Weighted clusters for the spin-1/2 XY model on a bond-depleted face-centred cubic lattice, J = (1, 1, 1), Δ = 0

Spins 1/2 sit on an infinite face-centred cubic lattice with 1/3 of its bonds removed. Its 3D cell has two sites (A1, A2), and A2(1,−1,0) is A2 shifted by (1,−1,0) cells. Each cell's eight bonds form three symmetry classes:
class 1, J₁ = 1: A1–A2, A1–A2(1,−1,0) (making chains)
class 2, J₂ = 1: A1–A1(0,1,0), A1–A1(0,1,1), A2–A2(0,1,0), A2–A2(0,1,1) (making sheets)
class 3, J₃ = 1: A1–A2(0,−1,0), A1–A2(1,0,1) (making chains)
H = Σ J (SˣᵢSˣⱼ + SʸᵢSʸⱼ + Δ SᶻᵢSᶻⱼ) counts each bond once, with Δ = 0 and ħ = 1. Bound the ground-state energy per site, e.

Bounds are rounded outwards (lower ones down, upper ones up), and a tiny safety margin can shift even round values. Gaps and percentages come from the printed numbers.

Let t₁, t₂, t₃ be the means of ⟨SˣSˣ + SʸSʸ⟩ over each class and z₁, z₂, z₃ those of ⟨SᶻSᶻ⟩ over each class. Then e = t₁ + 2t₂ + t₃. One bond splits by its total Sᶻ, with levels −0.5, 0.5, 0. Term by term, e ≥ −4 × 0.5 = −2.0000.

Any state bounds e from above. These repeat a unit along the given cell vectors, perhaps with commuting or disjoint gates on top, so that interval arithmetic can evaluate them on the infinite lattice.
optimized unit | repeated by | e ≤
ten unentangled spins | (1,0,2) (1,−1,−1) (0,2,1) | −0.5295
ten spins with 40 commuting gates exp(−iθSᶻSᶻ), one a bond, in local axes | (1,0,2) (1,−1,−1) (0,2,1) | −0.5632
one 16-site and one 4-site cluster | (1,1,0) (1,0,2) (1,−3,−2) | −0.5487
one 16-site and one 4-site cluster joined by five 4-site gates | (1,1,0) (1,0,2) (1,−3,−2) | −0.5589

For Anderson's cluster bound, spread one cell's total couplings, 2 for t₁, 4 for t₂, 2 for t₃, 0 for z₁, 0 for z₂ and 0 for z₃, over the matching terms in a cluster, to make an operator W. Averaged over its symmetry copies, ⟨W⟩ = 2e in the ground state, so e ≥ λ/2 for its lowest eigenvalue λ. The weights can be tuned, and other terms added with weights that cancel over equivalent places, since neither changes that average. These are six of 50 clusters tried with tuned weights, each the best trade-off of bound and simplicity in its size range, except V, picked as a weaker contrast:
I, a triangle with two of its 16 neighbours: A1, A2, A2(0,−1,0), A1(0,−1,0), A1(0,1,0)
II, a class-2 bond with five of its 13 neighbours: A1, A1(0,1,0), A2, A2(0,−1,0), A2(0,1,0), A1(0,−1,0), A1(0,2,0)
III, A1 with its eight neighbours: A1, A1(0,−1,0), A1(0,1,1), A2(0,−1,0), A2(1,0,1), A2, A2(1,−1,0), A1(0,1,0), A1(0,−1,−1)
IV, A1 with its eight neighbours and three further sites: A1, A1(0,−1,0), A1(0,1,1), A1(0,0,1), A2(0,−1,0), A2(1,0,1), A2, A2(1,−1,0), A1(0,1,0), A1(0,−1,−1), A2(0,0,1), A2(1,−1,1)
V, a class-1 bond with ten of its twelve neighbours: A1, A2, A1(0,−1,−1), A2(0,1,1), A1(0,1,1), A2(0,−1,−1), A1(−1,0,−1), A2(1,0,1), A1(−1,1,0), A2(1,−1,0), A1(0,1,0), A2(0,−1,0)
VI, A1 with its eight neighbours and five further sites: A1, A1(0,1,0), A1(0,−1,−1), A1(0,0,−1), A2, A2(1,−1,0), A2(0,−1,0), A2(1,0,1), A1(0,−1,0), A1(0,1,1), A2(1,0,0), A2(0,−1,−1), A2(1,1,1), A2(0,−2,−1)

The table has certified lower bounds on e, with the number of free weights in brackets. The gap is from a row's best bound to the best trial state's energy, relative to that energy's magnitude, 0.5632.
cluster | sites | bonds by class | equal weights | tuned weights | added pair terms | added four-site terms | gap | seconds
I | 5 | 2+3+2 | −0.8487 | −0.7506 (8) | none free | −0.7505 (12) | 33% | 0.1
II | 7 | 3+5+3 | −0.7676 | −0.7280 (16) | −0.7273 (24) | −0.7226 (156) | 28% | 0.8
III | 9 | 4+6+4 | −0.7794 | −0.6556 (8) | −0.6556 (10) | not run | 16% | 0.3
IV | 12 | 6+10+6 | −0.7503 | −0.6511 (16) | −0.6442 (32) | not run | 14% | 7
V | 12 | 7+8+6 | −0.8063 | −0.6889 (16) | −0.6880 (28) | not run | 22% | 3
VI | 14 | 6+14+8 | −0.7442 | −0.6504 (22) | −0.6429 (50) | not run | 14% | 46
On VI, tuned weights close 52% of the gap from −0.7442 and added pair terms 4.1%. The 9 sites of III beat the 12 of V by 0.0324.

Number the sites of III from 1 to 9. Each row's terms share its weight evenly.
for | terms | equal weight | mean in a ground state of that W | tuned weight
t₁ | 1–6, 1–7 | 1 | −0.008 | 1.173
t₁ | 2–4, 3–5 | 1 | −0.075 | 0.827
t₂ | 1–2, 1–3 | 4/3 | −0.287 | 1.804
t₂ | 1–8, 1–9 | 4/3 | −0.287 | 1.804
t₂ | 4–6, 5–7 | 4/3 | −0.470 | 0.392
t₃ | 1–4, 1–5 | 1 | −0.008 | 1.173
t₃ | 6–8, 7–9 | 1 | −0.075 | 0.827
z₁ | 1–6, 1–7 | 0 | −0.004 | 0.178
z₁ | 2–4, 3–5 | 0 | −0.021 | −0.178
z₂ | 1–2, 1–3 | 0 | −0.059 | 0.147
z₂ | 1–8, 1–9 | 0 | −0.059 | 0.147
z₂ | 4–6, 5–7 | 0 | −0.224 | −0.294
z₃ | 1–4, 1–5 | 0 | −0.004 | 0.178
z₃ | 6–8, 7–9 | 0 | −0.021 | −0.178
Equal weights let t₂ be −0.470 on 4–6 but −0.287 on the equivalent 1–2. Tuning gives these two terms the weights 0.20 and 0.90, and both means become −0.281 in a mixture of the tuned W's lowest states. For total Sᶻ = 1/2, 3/2, 5/2, 7/2, 9/2, W's lowest levels are −1.3112, −1.3110, −1.2916, −1.1615, 0.0000. With these rounded weights, interval Cholesky factorization proves W ≥ −1.3113, so e ≥ −0.6557. The table's −0.6556 comes from a separate certificate, with the weights tuned to seven decimals.

The best lower bound is the table's entry for VI with added pair terms, whose certificate isn't printed. So −0.6429 ≤ e ≤ −0.5632, which is 0.0337 to 0.1134 below the unentangled state's −0.5295. Diagonalizing 14 sites with periods (1,1,0) (1,0,2) (1,−2,−1) gives an uncertified −0.5269, which the upper bound rules out for the infinite lattice.
uncertified mean | optimum of cluster VI | best trial state | difference × coefficient in e
t₁ | −0.0624 | −0.0697 | −0.0073
t₂ | −0.2733 | −0.2119 | 0.1228
t₃ | −0.0340 | −0.0697 | −0.0357
z₁ | −0.0121 | −0.0099 | 0.0000
z₂ | −0.0536 | −0.0268 | 0.0000
z₃ | −0.0079 | −0.0099 | 0.0000
The last column adds up to 0.0798, which differs from cluster VI's gap of 0.0797 owing to rounding.

Retuning cluster IV, without added terms, at other values of Δ gives these bounds, beside some of its uncertified means:
Δ | e ≥ | z₁ | z₂ | z₃
−0.6 | −0.6001 | 0.25 | 0.25 | 0.25
−0.4 | −0.6044 | 0.005 | −0.05 | 0.01
−0.2 | −0.6258 | −0.01 | −0.06 | −0.002
0.2 | −0.6806 | −0.02 | −0.06 | −0.02
0.4 | −0.7143 | −0.03 | −0.06 | −0.03
0.8 | −0.7959 | −0.04 | −0.08 | −0.04
Used as a trial state at another Δ, the original ground state has energy e + (z₁ + 2z₂ + z₃)(Δ), which can't be below that row's bound. Since e ≤ −0.5632, Δ = 0.8 gives z₁ + 2z₂ + z₃ ≥ (−0.7959 + 0.5632)/0.8 ≥ −0.291 and Δ = −0.6 gives z₁ + 2z₂ + z₃ ≤ (−0.6001 + 0.5632)/(−0.6) ≤ 0.062.